Random isotopes in a harmonic sawtooth chain: the zero-point energy

Atoms of mass 1 on the infinite sawtooth chain (a base chain of A sites, with a tip B joined to both ends of each base bond) have one displacement x each. An A site (1/2 of all) has 2 tip bonds and 2 base bonds, and a B site has 2 tip bonds. A bond costs ½K(x_i − x_j)², with K = 1 (tip) and 1 (base), and each site has a tether ½x². Independently, with probability 1/2, each B atom has its mass multiplied by 3.
Bound the quantum ground-state energy per atom, e, with ħ = 1.

Bounds and ranges, including those in percent, are rounded outwards (lower ends down, upper ends up). Gaps and other percentages come from the printed bounds.

Let ξ = 1 or 1/3 be the factor on a B atom's inverse mass, so that ξ_k = ⟨ξᵏ⟩ = 2/3, 5/9, 14/27, 41/81. With D the force-constant matrix in mass-weighted coordinates, e = ½ tr √D per atom. This is 0.963804 to 0.963805 if every ξ = 1, and 0.787052 to 0.787053 if every ξ = 1/3. It is jointly concave in the ξ's and, as a trace norm, jointly convex in their square roots. By Jensen's inequality, the uniform crystal with ξ = 2/3 gives e ≤ 0.8868, and that with ξ = 0.622 ≤ ⟨√ξ⟩² gives e ≥ 0.8750. With Φ the force constants, D has the spectrum of D′ = √Φ M⁻¹ √Φ, which is linear in the ξ's. Raising one ξ lowers D′^(−1/2), and with it the slope of e in any other, so e is also concave in the probability. Two pure domains thus give e ≥ 1/2 × 0.963804 + 1/2 × 0.787052 ≥ 0.8754.

At most μ₀ = 1 mode per atom can have ω > 0. The moments μ_k = tr Dᵏ per atom are sums over closed walks on the atoms. Staying has the weight 5/m on A and 3/m on B, and stepping along a bond −K/m. Using one B atom j times brings a factor ξ_j:
μ₁ = 5/2 + (3/2)ξ₁ = 7/2
μ₂ = 27/2 + 2ξ₁ + (9/2)ξ₂ = 52/3
μ₃ = 155/2 + 12ξ₁ + 9ξ₂ + (27/2)ξ₃ = 195/2
μ₄ = 931/2 + 68ξ₁ + 52ξ₂ + 2ξ₁² + 36ξ₃ + (81/2)ξ₄ = 5218/9

Now 2e sums ω over the modes, and μ_k sums ω²ᵏ. By Hölder's inequality, e ≤ ½√(μ₀μ₁) ≤ 0.9355 and e ≥ ½√(μ₁³/μ₂) ≥ 0.7863. Polynomials that are nonnegative for ω ≥ 0 and have no odd power beyond ω, summed over the modes, do better:
(ω − 1)²(ω − 2.5)²(ω² + 7ω + 14.75) = ω⁶ − 17ω⁴ + 138.1875ω² − 214.375ω + 92.1875 ≥ 0, so 428.75e ≤ 92.1875μ₀ + 138.1875μ₁ − 17μ₂ + μ₃, or e ≤ 0.8833.
ω(ω − 1.5)²(ω − 2.5)²(316ω³ + 2528ω² + 7201ω + 7680) = 316ω⁸ − 5597ω⁶ + 36387.25ω⁴ − 129135.9375ω² + 108000ω ≥ 0, so 216000e ≥ 129135.9375μ₁ − 36387.25μ₂ + 5597μ₃ − 316μ₄, or e ≥ 0.8507.

Such polynomials with n double roots need the moments up to μ_2n, and the best roots are Gauss nodes. The moments are exact, from an expansion in the fluctuations of ξ with the listed number of terms.
n | μ_2n/μ_(2n−1) | terms | e ≥ | e ≤ | gap/upper bound | seconds from n − 1 to n
2 | 5.95 | 91 | 0.8509 | 0.8813 | 3.4% | 0.003
3 | 6.27 | 217 | 0.8682 | 0.8765 | 0.95% | 0.004
4 | 6.45 | 464 | 0.87352 | 0.87562 | 0.24% | 0.004
5 | 6.57 | 920 | 0.87495 | 0.87549 | 0.062% | 0.007
6 | 6.65 | 1773 | 0.875277 | 0.875456 | 0.020% | 0.009
8 | 6.75 | 5876 | 0.875425 | 0.875445 | 0.0023% | 0.02
9 | 6.78 | 10329 | 0.875439 | 0.875444 | 0.00057% | 0.04
In all, 0.875439 ≤ e ≤ 0.875444.

The random mixture lies 0.001% to 0.002% above two pure domains, so zero-point motion strictly favours demixing. At other probabilities, with n = 15:
probability | μ₁ | μ₂ | e ≥ | e ≤ | excess over domains
0.1 | 3.9 | 292/15 | 0.946134 | 0.946135 | 0.0004% to 0.0007%
0.25 | 3.75 | 56/3 | 0.919627 | 0.919628 | 0.001% to 0.002%
0.75 | 3.25 | 16 | 0.831251 | 0.831252 | 0.001% to 0.002%
0.9 | 3.1 | 15.2 | 0.804733 | 0.804734 | 0.0005% to 0.0009%